Envelope bounds from Coulomb and oscillator tangents

(a) A particle in three dimensions has H = −∇² + V with V = 4 ln(r² + 4) − 1/(2√(r² + 16)) (ħ²/2m = 1). E(n, ℓ) is the level with n radial nodes and angular momentum ℓ. Enclose E(0, 1), E(0, 2) and E(1, 5).
(b) As in (a), with V = 4 ln(r² + 4) − 8/√(r² + 16).

Bounds are rounded outwards (lower ones down, upper ones up). Percentage gaps come from the rounded numbers as printed.

(a) Here V′ = 8r/(r² + 4) + r/(2(r² + 16)^(3/2)), and
  (r²V′)′ = 24r²/(r² + 16)^(5/2) + 8r²(r² + 12)/(r² + 4)² ≥ 0
  (V′/r)′ = −3r/(2(r² + 16)^(5/2)) − 16r/(r² + 4)² ≤ 0
So V is convex in −1/r and concave in r². It lies above each tangent A − Z/r, with levels A − Z²/(2n + 2ℓ + 2)², and below each tangent B + ω²r², with levels B + ω(4n + 2ℓ + 3).

E(0, 1). The best Coulomb contact solves r³V′ = 8, near r = 1.60. At r = 5/3, Z = r²V′ = 4416875/804102 and A = V + rV′ = 426224/134017 + 4 ln(61/9), so E ≥ 426224/134017 + 4 ln(61/9) − (4416875/3216408)² > 8.94. For the oscillator r³V′ = 25/2 near 1.84. At r = 2, ω² = V′/(2r) = 1/2 + √5/800 and B = V − rV′/2 = −2 − 11√5/200 + 4 ln 8, so E ≤ −2 − 11√5/200 + 4 ln 8 + 5√(1/2 + √5/800) < 9.75.

E(0, 2). The best Coulomb contact solves r³V′ = 18, near r = 2.08. At r = 2, Z = r²V′ = 8 + √5/50 and A = V + rV′ = 4 − √5/25 + 4 ln 8, so E ≥ 4 − √5/25 + 4 ln 8 − (4/3 + √5/300)² > 10.43. For the oscillator r³V′ = 49/2 near 2.31. At r = 7/3, ω² = V′/(2r) = 36/85 + 27√193/148996 and B = V − rV′/2 = −196/85 − 1305√193/148996 + 4 ln(85/9), so E ≤ −196/85 − 1305√193/148996 + 4 ln(85/9) + 7√(36/85 + 27√193/148996) < 11.13.

E(1, 5). The best Coulomb contact solves r³V′ = 98, near r = 3.92. At r = 4, Z = r²V′ = 128/5 + √2/8 and A = V + rV′ = 32/5 − √2/32 + 4 ln 20, so E ≥ 32/5 − √2/32 + 4 ln 20 − (64/35 + √2/112)² > 14.94. For the oscillator r³V′ = 289/2 near 4.62. At r = 5, ω² = V′/(2r) = 4/29 + √41/6724 and B = V − rV′/2 = −100/29 − 107√41/6724 + 4 ln 29, so E ≤ −100/29 − 107√41/6724 + 4 ln 29 + 17√(4/29 + √41/6724) < 16.26.

The bounds, and their gap as a share of the state's kinetic energy, are
level | lower | upper | numerical (uncertified) | kinetic energy (uncertified) | gap
E(0, 1) | 8.94 | 9.75 | 9.566 | 1.73 | 47%
E(0, 2) | 10.43 | 11.13 | 10.933 | 2.18 | 32%
E(1, 5) | 14.94 | 16.26 | 15.710 | 3.21 | 41%

(b) Here V′ = 8r/(r² + 4) + 8r/(r² + 16)^(3/2), and
  (r²V′)′ = 384r²/(r² + 16)^(5/2) + 8r²(r² + 12)/(r² + 4)² ≥ 0
  (V′/r)′ = −24r/(r² + 16)^(5/2) − 16r/(r² + 4)² ≤ 0
So V is convex in −1/r and concave in r².

E(0, 1). The best Coulomb contact solves r³V′ = 8, near r = 1.56. At r = 3/2, Z = r²V′ = 108/25 + 216√73/5329 and A = V + rV′ = 72/25 − 1024√73/5329 + 4 ln(25/4), so E ≥ 72/25 − 1024√73/5329 + 4 ln(25/4) − (27/25 + 54√73/5329)² > 7.20. For the oscillator r³V′ = 25/2 near 1.80. At r = 5/3, ω² = V′/(2r) = 85680/134017 and B = V − rV′/2 = 4 ln(61/9) − 485416/134017, so E ≤ 4 ln(61/9) − 485416/134017 + 5√(85680/134017) < 8.04.

E(0, 2). The best Coulomb contact solves r³V′ = 18, near r = 2.02. At r = 2, Z = r²V′ = 8 + 8√5/25 and A = V + rV′ = 4 − 16√5/25 + 4 ln 8, so E ≥ 4 − 16√5/25 + 4 ln 8 − (4/3 + 4√5/75)² > 8.77. For the oscillator r³V′ = 49/2 near 2.24. At r = 7/3, ω² = V′/(2r) = 36/85 + 108√193/37249 and B = V − rV′/2 = −196/85 − 5220√193/37249 + 4 ln(85/9), so E ≤ −196/85 − 5220√193/37249 + 4 ln(85/9) + 7√(36/85 + 108√193/37249) < 9.50.

E(1, 5). The best Coulomb contact solves r³V′ = 98, near r = 3.76. At r = 4, Z = r²V′ = 128/5 + 2√2 and A = V + rV′ = 32/5 − √2/2 + 4 ln 20, so E ≥ 32/5 − √2/2 + 4 ln 20 − (64/35 + √2/7)² > 13.55. For the oscillator r³V′ = 289/2 near 4.42. At r = 9/2, ω² = V′/(2r) = 16/97 + 32√145/21025 and B = V − rV′/2 = −324/97 − 2968√145/21025 + 4 ln(97/4), so E ≤ −324/97 − 2968√145/21025 + 4 ln(97/4) + 17√(16/97 + 32√145/21025) < 15.00.

The bounds, and their gap as a share of the state's kinetic energy, are
level | lower | upper | numerical (uncertified) | kinetic energy (uncertified) | gap
E(0, 1) | 7.20 | 8.04 | 7.861 | 1.82 | 46%
E(0, 2) | 8.77 | 9.50 | 9.303 | 2.31 | 32%
E(1, 5) | 13.55 | 15.00 | 14.436 | 3.48 | 42%